Two strictly correlated dipoles in an exponential dot with a dome-shaped core

In the continuous plane, two dipoles have a density ρ that is the sum of a part ∝ (1 − r²/4)² for r < 2, holding 1.2, and a part ∝ exp(−r), holding 0.8. Pairs at distance d repel with w = 1/d³. V is the least mean repulsion of any plan, a joint distribution of the two positions with density ρ.

Bounds on the repulsion are rounded outwards (lower ones down, upper ones up). Gaps come from the printed numbers.

The distance is at most r₁ + r₂, with equality on opposite sides of the centre. Its mean is therefore at most ∫rρ = 1.2·(32/35) + 0.8·2 = 472/175, and as w is falling and convex, V ≥ w(∫rρ) ≥ 0.0509. Convexity also makes it best to match small radii with large ones, since swapping partners brings two distances closer together whenever one pair has both larger radii. With N(r) the mean number within r, the optimal plan has N(r₁) = t and N(r₂) = 2 − t, for t uniform in (0, 1). The two radii meet at r = 1.07.

To bound its energy, cut t into K equal slices. Since w is convex, a pair's mean repulsion in a slice is at least w at its mean distance (Jensen), and at most the chord of w there, drawn across all distances that the positions' ranges allow (w at the least, if they are unbounded). For K = 5, with the chords from unrounded radii:
t | inner radius | outer radius | mean distance | repulsion ≥ | ≤
0 to 0.2 | 0 to 0.414 | 2.69 to ∞ | 0.272 + 3.96 | 0.0131 | 0.0513
0.2 to 0.4 | 0.414 to 0.606 | 1.74 to 2.69 | 0.5139 + 2.148 | 0.0530 | 0.0679
0.4 to 0.6 | 0.606 to 0.768 | 1.44 to 1.74 | 0.6882 + 1.572 | 0.0866 | 0.0923
0.6 to 0.8 | 0.768 to 0.920 | 1.24 to 1.44 | 0.8443 + 1.333 | 0.0968 | 0.1007
0.8 to 1 | 0.920 to 1.07 | 1.07 to 1.24 | 0.9963 + 1.154 | 0.1005 | 0.1039

Averaging over the slices, with the last upper bound standing for V in gap/V:
K | V ≥ | V ≤ | gap/V | time
1 | 0.0509 | 0.8085 | 1062% | <0.01 s
2 | 0.0635 | 0.1919 | 180% | <0.01 s
5 | 0.07000 | 0.08322 | 19% | <0.01 s
20 | 0.07122 | 0.07200 | 1.1% | 0.03 s
100 | 0.071321 | 0.071359 | 0.053% | 0.1 s
500 | 0.07132604 | 0.07132827 | 0.0031% | 0.5 s

The dual certificate is the Kantorovich potential u, with u′(r) = w′(r + f), where f is the partner's radius, and u(∞) = 0. Then u(r₁) + u(r₂) − w(d) is greatest on the plan, where it equals 0.2540, so V = ∫ρu − 0.2540. Uncertified values:
r | N(r) | f | w(r + f) | u(r) | u(f)
0.089 | 0.010 | 6.37 | 0.0037 | 0.2539 | 0.0038
0.2 | 0.050 | 4.48 | 0.0098 | 0.2535 | 0.0102
0.36 | 0.154 | 3.047 | 0.0253 | 0.2514 | 0.0279
0.52 | 0.304 | 2.097 | 0.0558 | 0.2450 | 0.0647
0.65 | 0.452 | 1.639 | 0.0834 | 0.2334 | 0.1040
0.77 | 0.603 | 1.433 | 0.0935 | 0.2191 | 0.1285
0.88 | 0.747 | 1.287 | 0.0983 | 0.2045 | 0.1478
1 | 0.905 | 1.1495 | 0.1007 | 0.1879 | 0.1668
1.1 | 1.034 | 1.047 | 0.1010 | 0.1738 | 0.1812
1.3 | 1.267 | 0.869 | 0.0980 | 0.1460 | 0.2060
1.7 | 1.580 | 0.623 | 0.0798 | 0.0975 | 0.2362
3.1 | 1.852 | 0.352 | 0.0243 | 0.0267 | 0.2516